7 repelling beads joined by 11 springs

Classical beads a to g move in three dimensions. Each of the springs ab, ad, bc, be, bf, bg, cd, de, df, dg, fg has the energy r²/2, and each of the 21 pairs of beads adds −ln r, r being their distance. Springs can cross. Enclose the lowest energy E₀.

Bounds are rounded outwards (lower ones down, upper ones up), the best c down, and energies in other dimensions up. Unless stated otherwise, gaps come from the printed bounds.

For any w > 0, −ln r ≥ m(w) − wr²/2 with m = (1 + ln w)/2, and equality at w = 1/r². Giving each pair a weight w leaves Σ m(w) plus a quadratic form in the positions, with the matrix Ω = L − L(w), where L is the springs' graph Laplacian and L(w) that of the weights. So Ω ⪰ 0 proves E₀ ≥ Σ m(w).

Equal weights. The degrees are 2, 5, 2, 5, 2, 3, 3, and det(λ − L) = λ(λ − 2)³(λ − 4)(λ − 5)(λ − 7). Its lowest nonzero root, 2, must cover the eigenvalue 7w of L(w), so w = 0.2857 (rounded down) and E₀ ≥ −2.66.

Paths. There are 11, 10 pairs at graph distances D = 1, 2. Try w = c/D². By Cauchy–Schwarz a pair's r² is at most D times the sum of r² along a shortest path, so it loads each spring there by c/D, shared equally among such paths. The loads, divided by c, are
ab ad bc be cd de: 1 + (11/5)/2 = 2.1
bf bg df dg: 1 + (17/10)/2 = 1.85
fg: 1
Loads up to 1 keep Ω ⪰ 0, so c ≈ 0.4762. The unrounded c gives m ≈ 0.1290, −0.5641 and E₀ ≥ −4.23. Testing Ω directly allows c = 0.6153, for −1.54.

Free weights. E is convex in the Gram matrix of the beads, so its minimum in 6 dimensions is easy to find, and its unrounded distances give the best w, here rounded down.
pairs | D | r | w | m | r in 3D
ab ad bc be cd de | 1 | 1.461 | 0.468 | 0.12036 | 1.18–1.73
bf bg df dg | 1 | 1.354 | 0.545 | 0.19652 | 1.32–1.38
fg | 1 | 0.927 | 1.16 | 0.57421 | 0.89
ac ae ce | 2 | 2.104 | 0.225 | −0.24583 | 1.99–2.24
af ag cf cg ef eg | 2 | 2.277 | 0.192 | −0.32513 | 2.07–2.50
bd | 2 | 0.894 | 1.25 | 0.61157 | 0.79
Ω has the diagonal 0.23, 1.256, 0.23, 1.256, 0.23, 0.174, 0.174, and exact elimination finds only the positive pivots 0.230, 0.03, 0.005, 0.009, 0.004, 0.007. So E₀ ≥ 0.005. Weights of 14 digits (0.01 s) give 0.03, and with the best of 150 descents in 3D,
0.03 ≤ E₀ ≤ 0.24.

Relative to the spring energy, which the virial theorem fixes at 10.5, the gap is 28% with equal weights, 43% with paths, 17% with the best c and 2.0% with free weights. The relaxed optimum spans 5 dimensions (numerically), with Σx² = 4.20, 2.21, 2.21, 0.429, 0.399 along its principal axes. The trial has Σx² = 4.67, 2.90, 2.06. Of the gap, from unrounded values, 1.5% is the quadratic form Ω, and the tangents lose 98.5%, led by the rows of ab (61.2%), af (23.0%) and bd (7.5%). The best energies found in 1D (4.43) and in 2D (0.63) obey the same bound.